The lowest energy per electron in the attractive Hubbard model on a chain with pentagons and four sites per cell

Spin-½ electrons move on an infinite one-dimensional lattice with sites A, B, C and D in each cell. Each cell's bonds, with the far end's cell offset in brackets, are of three types:
  α: A–B
  β: B–C, A–C(1)
  γ: C–D, D–C(1)
Coordination numbers are 2 for A, B and D, and 4 for C.

  H = −Σ_bonds t T_ij + Σ_sites U d_i,

with T_ij = Σ_σ (c†_iσ c_jσ + h.c.), n_i = n_i↑ + n_i↓ and d_i = n_i↑ n_i↓. Here t = 1 and U = −3. What is the least x = x_c for which H + xN ≥ 0 at every electron number N? Then −x_c is the infimum of the energy per electron.

Bounds are rounded outwards (lower ones down, upper ones up), and Lanczos's values of Δ up; a tiny safety margin can shift even round values. Percentages come from the printed bounds.

A lower bound on x_c. A pair of energy Δ shows that x_c ≥ −Δ/2. At wave number k the one-electron levels solve ε⁴ − (5 + 2 cos k)ε² + (2 cos k)ε + 2 + 2 cos k = 0. Apply c†_A↑ c†_A↓ + c†_B↑ c†_B↓ + 2 c†_C↑ c†_C↓ + c†_D↑ c†_D↓, summed over the cells R with phase exp(ikR) at k = 0, to the empty lattice. Lanczos's recursion from this state has the diagonal elements −3, 0, −102/97, ≈−0.69007, ≈−0.65418 and squared couplings 80/7, 1067/140, ≈4.7908, ≈4.8920. Numbers marked ≈ are rounded from exact fractions, which the later steps use. Two vectors give Δ = −1.5 − √(2.25 + 80/7) ≤ −5.1984, and further ones −5.7598, −5.8934 and −5.9278.
A larger basis has every configuration, up to translation, that H reaches in a few steps from a pair within one site. With 160 of them, the lowest Δ is about −5.951 at k = 0, −5.923 at π/6, −5.844 at π/3, −5.716 at π/2, −5.551 at 2π/3, −5.375 at 5π/6 and −5.278 at π. At k = 0 the proved bounds are:
steps | configurations | x_c is at least
1 | 14 | 2.6078
2 | 32 | 2.8982
3 | 48 | 2.9529
4 | 64 | 2.9682
6 | 96 | 2.9745
9 | 144 | 2.9752
Going on to 192 configurations adds nothing at this precision.
One electron at k = 0 has energy at most −2.6813, so x_c ≥ 2.6813, which is no better.

An upper bound. Spread the terms of one cell of H + xN over equivalent places in a cluster operator h, or in several (I, II, …). The whole is then a positive sum of symmetric copies of these, so if the empty state is lowest in each, it is an exact ground state. The table has the least x for which this was proved, with each type of term's total shared equally and with the shares optimized. In equal sharing, each of several clusters counts once for every symmetric copy that it has per cell. The equivalent sites are A ~ B. Sites are named by position, so B1 is site B of cell 1.
row | sites | bonds | equal weights | optimized | excess over 2.9752 | seconds
(a) | A0 B0; A0 C1; C0 D0 | 1α; 1β; 1γ | 3.677 | 3.501 | 18% | <0.1
(b) | A0 D0 C1; A0 B0 C0 | 1β 1γ; 1α 1β | 4.058 | 3.368 | 13% | 0.1
(c) | A0 B0 C0; C0 D0 C1 | 1α 1β; 2γ | 3.786 | 3.314 | 11% | 0.1
(d) | A0 B0 C0 D0 | 1α 1β 1γ | 3.583 | 3.307 | 11% | <0.1
(e) | A0 B0 C0 D0 C1 | 1α 2β 2γ | 3.179 | 3.179 | 6.8% | <0.1
(f) | A0 B0 C0 D0 B1 C1 | 1α 3β 2γ | 3.230 | 3.141 | 5.6% | 0.4
(g) | A0 B0 C0 D0 B1 C1 D1 | 1α 3β 3γ | 3.349 | 3.090 | 3.9% | 2

Row (a), with sites numbered from 1 as listed, has bonds α 12 in I, β 12 in II and γ 12 in III. At x = 3.51, take
  h on I = −T_12 − 0.001(d_1 + d_2)/2 + 2.01(n_1 + n_2)/2.
  h on II = −2 T_12 − 5.999 d_1 + 5.01 n_1 + 1.005 n_2.
  h on III = −2 T_12 − 3 d_1 − 3 d_2 + 2.505 n_1 + 3.51 n_2.
With 1, 2, … electrons the lowest levels are all positive: about 0.005, 0.01, 2.01, 4.02 on I; 0.18, 0.01, 3.79, 6.03 on II; 0.95, 0.01, 3.96, 6.03 on III. So x_c ≤ 3.51. The table's 3.501 has a separate certificate, not shown, with less rounded coefficients.

Row (b) has bonds β 13, γ 23 in I and α 12, β 23 in II. At x = 3.37, take
  h on I = −1.169 T_13 − 2 T_23 − 1.432 d_1 − 3.146 d_3 − 3 d_2 + 2.118 n_1 + 3.103 n_3 + 3.37 n_2.
  h on II = −T_12 − 0.831 T_23 − 1.018 d_1 − 3.55 d_2 + 0.146 d_3 + 1.167 n_1 + 3.455 n_2 + 0.267 n_3.
The levels are all positive: about 0.67, 0.004, 2.04, 3.05, 7.07, 9.60 on I; 0.001, 0.002, 0.60, 0.96, 3.95, 5.36 on II. So x_c ≤ 3.37. The table's 3.368 has a separate certificate.

Row (e) has bonds α 12, β 15 23, γ 34 45. At x = 3.18, take
  h = −T_12 − 2(T_15 + T_23)/2 − 2(T_34 + T_45)/2 − 6(d_1 + d_2)/2 − 3(d_3 + d_5)/2 − 3 d_4 + 6.36(n_1 + n_2)/2 + 3.18(n_3 + n_5)/2 + 3.18 n_4.
The levels are all positive: about 0.34, 0.001, 0.87, 0.96, 2.87, 3.66, 6.59, 8.44, 11.67, 13.44. So x_c ≤ 3.18. The table's 3.179 has a separate certificate.

Row (f) has bonds α 12, β 16 23 56, γ 34 46. At x = 3.15, take
  h = −T_12 − 1.304 T_16 + 0.036 T_23 − 0.732 T_56 − 0.582 T_34 − 1.418 T_46 − 4.171 d_1 − 0.385 d_2 − 1.444 d_5 + 0.235 d_3 − 3.235 d_6 − 3 d_4 + 4.055 n_1 + 0.781 n_2 + 1.464 n_5 + 0.157 n_3 + 2.993 n_6 + 3.15 n_4.
The levels are all positive: about 0.005, 0.01, 0.16, 0.36, 0.90, 1.28, 2.54, 3.19, 5.95, 7.44, 11.06, 13.20. So x_c ≤ 3.15. The table's 3.141 has a separate certificate.

Row (g) is best, and equal weights reach only 3.179. Result: 2.9752 ≤ x_c ≤ 3.09. So no larger complex can lie more than 0.1148 per electron below the best of the trial states. The upper bound comes from row (g), by a separate certificate that is not shown.